When does the well e^(−r) + 4r²e^(−2r) first bind in the s wave? Pointwise and averaged bounds

Take H = −∇² − g v(r) (ħ = 1, mass ½) in the continuum in three dimensions, with v(r) = e^(−r) + 4r²e^(−2r). Bound states with ℓ = 0 appear at g = g₁, g₂, …. Write the radial function at zero energy as f/r, and bound g₁ by iterating from f₀ = 1 − e^(−r). Compare the start 1 − e^(−2r), and the case of v multiplied by e^(−r).

Bounds are rounded outwards (lower ones down, upper ones up), and Temple's parameter ρ is rounded down. Errors and gaps come from the printed numbers.

Let h = Gf be the bounded solution of −h″ = v f with h(0) = 0. G has a positive kernel and eigenvalues 1/gⱼ, so g₁ lies between the extremes of f/Gf for any positive f (Collatz–Wielandt). Put fₙ₊₁ = Gfₙ.

v f₀ = e^(−r) − (1 − 4r²)e^(−2r) − 4r²e^(−3r)
f₁ = 211/108 − e^(−r) − (5/4 + 2r + r²)e^(−2r) + (8/27 + 16r/27 + 4r²/9)e^(−3r)
f₀/f₁ has an interior minimum just above 0.509 at r ≈ 3.5, and has its maximum, from the slopes, 1/(65/54) = 54/65 ≈ 0.83077 at r = 0.
v f₁ = 211e^(−r)/108 − (1 − 211r²/27)e^(−2r) − (5/4 + 2r + 5r²)e^(−3r) + (8/27 + 16r/27 − 41r²/9 − 8r³ − 4r⁴)e^(−4r) + (32r²/27 + 64r³/27 + 16r⁴/9)e^(−5r)
f₂ = 6562199/1800000 − 211e^(−r)/108 − (193/72 + 211r/54 + 211r²/108)e^(−2r) + (71/108 + 26r/27 + 5r²/9)e^(−3r) + (647/1728 + 32r/27 + 115r²/72 + r³ + r⁴/4)e^(−4r) − (1216/28125 + 13568r/84375 + 4448r²/16875 + 704r³/3375 + 16r⁴/225)e^(−5r)
f₁/f₂ has its minimum (211/108)/(6562199/1800000) = 10550000/19686597 ≈ 0.53590 at r = ∞, and has its maximum, from the slopes, (65/54)/(107051/50000) = 1625000/2890377 ≈ 0.56221 at r = 0. Then f₃ is found in the same way, but not written out.

G is symmetric, so aᵢ₊ⱼ = ∫₀^∞ v fᵢ fⱼ dr depends only on i + j, and each aₖ/aₖ₊₁ is a Rayleigh quotient above g₁.
a₀ = 1 − 1 + 1 + 1/3 − 16/27 + 1/8 = 187/216 ≈ 0.8657407
a₁ ≈ 1.5823874, a₀/a₁ ≈ 0.5471105
a₂ ≈ 2.9097474, a₁/a₂ ≈ 0.5438229
a₃ ≈ 5.3549343, a₂/a₃ ≈ 0.5433769
a₄ ≈ 9.8561109, a₃/a₄ ≈ 0.5433111

Temple's inequality needs a number ρ ≤ g₂. Here Tr G = ∫ r v dr = 5/2 = 2.5, so g₁ ≤ a₁/a₂ ≤ 0.5439 gives g₂ ≥ 1/(5/2 − 1/0.5439) ≥ 1.51. With ρ = 1.51, g₁ ≥ (ρaₖ₊₁ − aₖ)/(ρaₖ₊₂ − aₖ₊₁) if the numerator is positive, and k = 0 gives about 1.52366/2.81133. The row for fₙ gives the extremes of fₙ₋₁/fₙ, and then Temple's lower and Rayleigh's upper bound from the unrounded moments up to a₂ₙ, each pair with its relative gap.

iterate | least ratio | greatest | gap/g₁ | Temple | Rayleigh | gap/g₁
f₁ | 0.509 | 0.831 | 59% | 0.5419 | 0.54383 | 0.36%
f₂ | 0.5358 | 0.563 | 5.0% | 0.543274 | 0.543312 | 0.0070%
f₃ | 0.5419 | 0.5457 | 0.70% | 0.54329867 | 0.54329954 | 0.00016%

A validated node count gives 0.543299255 < g₁ < 0.543299256, and g₂ ≈ 3.500. Measured from the middle of that interval, the last step divided the least ratio's error by 5.4 and Rayleigh's by 45. Knowing g₂ ≥ 3.49 would raise Temple's bound at f₂ to 0.54329896, and cut its error from 0.0046% to 0.000054%.

Starting instead from f₀ = 1 − e^(−2r):
v f₀ = e^(−r) + 4r²e^(−2r) − e^(−3r) − 4r²e^(−4r)
f₁ = 661/288 − e^(−r) − (3/2 + 2r + r²)e^(−2r) + e^(−3r)/9 + (3/32 + r/4 + r²/4)e^(−4r)
f₀/f₁ has its minimum 1/(661/288) = 288/661 ≈ 0.43570 at r = ∞, and has its maximum, from the slopes, 2/(37/24) = 48/37 ≈ 1.2973 at r = 0. Then f₂ is found in the same way, but not written out.
a₀ = 1 + 1 − 2/3 − 1/4 + 1/5 + 1/27 = 713/540 ≈ 1.320370
a₁ ≈ 2.3260372, a₀/a₁ ≈ 0.5676480
a₂ ≈ 4.2547061, a₁/a₂ ≈ 0.5466975
So a₁/a₂ gives g₁ ≤ 0.5467, an error of 0.63% instead of 0.098%, and f₁/f₂ lies between 0.523 and 0.592, a gap of 13% instead of 5.0%.

For v multiplied by e^(−r), from f₀ = 1 − e^(−r):
v f₀ = e^(−2r) − (1 − 4r²)e^(−3r) − 4r²e^(−4r)
f₁ = 295/864 − e^(−2r)/4 − (5/27 + 16r/27 + 4r²/9)e^(−3r) + (3/32 + r/4 + r²/4)e^(−4r)
f₀/f₁ has an interior minimum just above 2.452 at r ≈ 0.95, and has its maximum, from the slopes, 1/(73/216) = 216/73 ≈ 2.9589 at r = 0. Then f₂ is found in the same way, but not written out.
a₀ = 1/2 − 2/3 + 8/27 + 1/4 − 1/4 + 8/125 = 1307/6750 ≈ 0.1936296
a₁ ≈ 0.076584888, a₀/a₁ ≈ 2.528301
a₂ ≈ 0.030325309, a₁/a₂ ≈ 2.525445
a₃ ≈ 0.012008835, a₂/a₃ ≈ 2.525250
a₄ ≈ 0.0047555328, a₃/a₄ ≈ 2.525234
Tr G = 59/108 ≈ 0.54630 and g₁ ≤ a₁/a₂ ≤ 2.526 allow ρ = 6.64. Temple's quotient at f₂ is about 0.049413353/0.019567903, so the moments give 2.5252247 ≤ g₁ ≤ 2.5252344, while f₁/f₂ lies between 2.5189 and 2.543. These gaps are 0.00038% and 0.95% of the node count's g₁ ≈ 2.52523.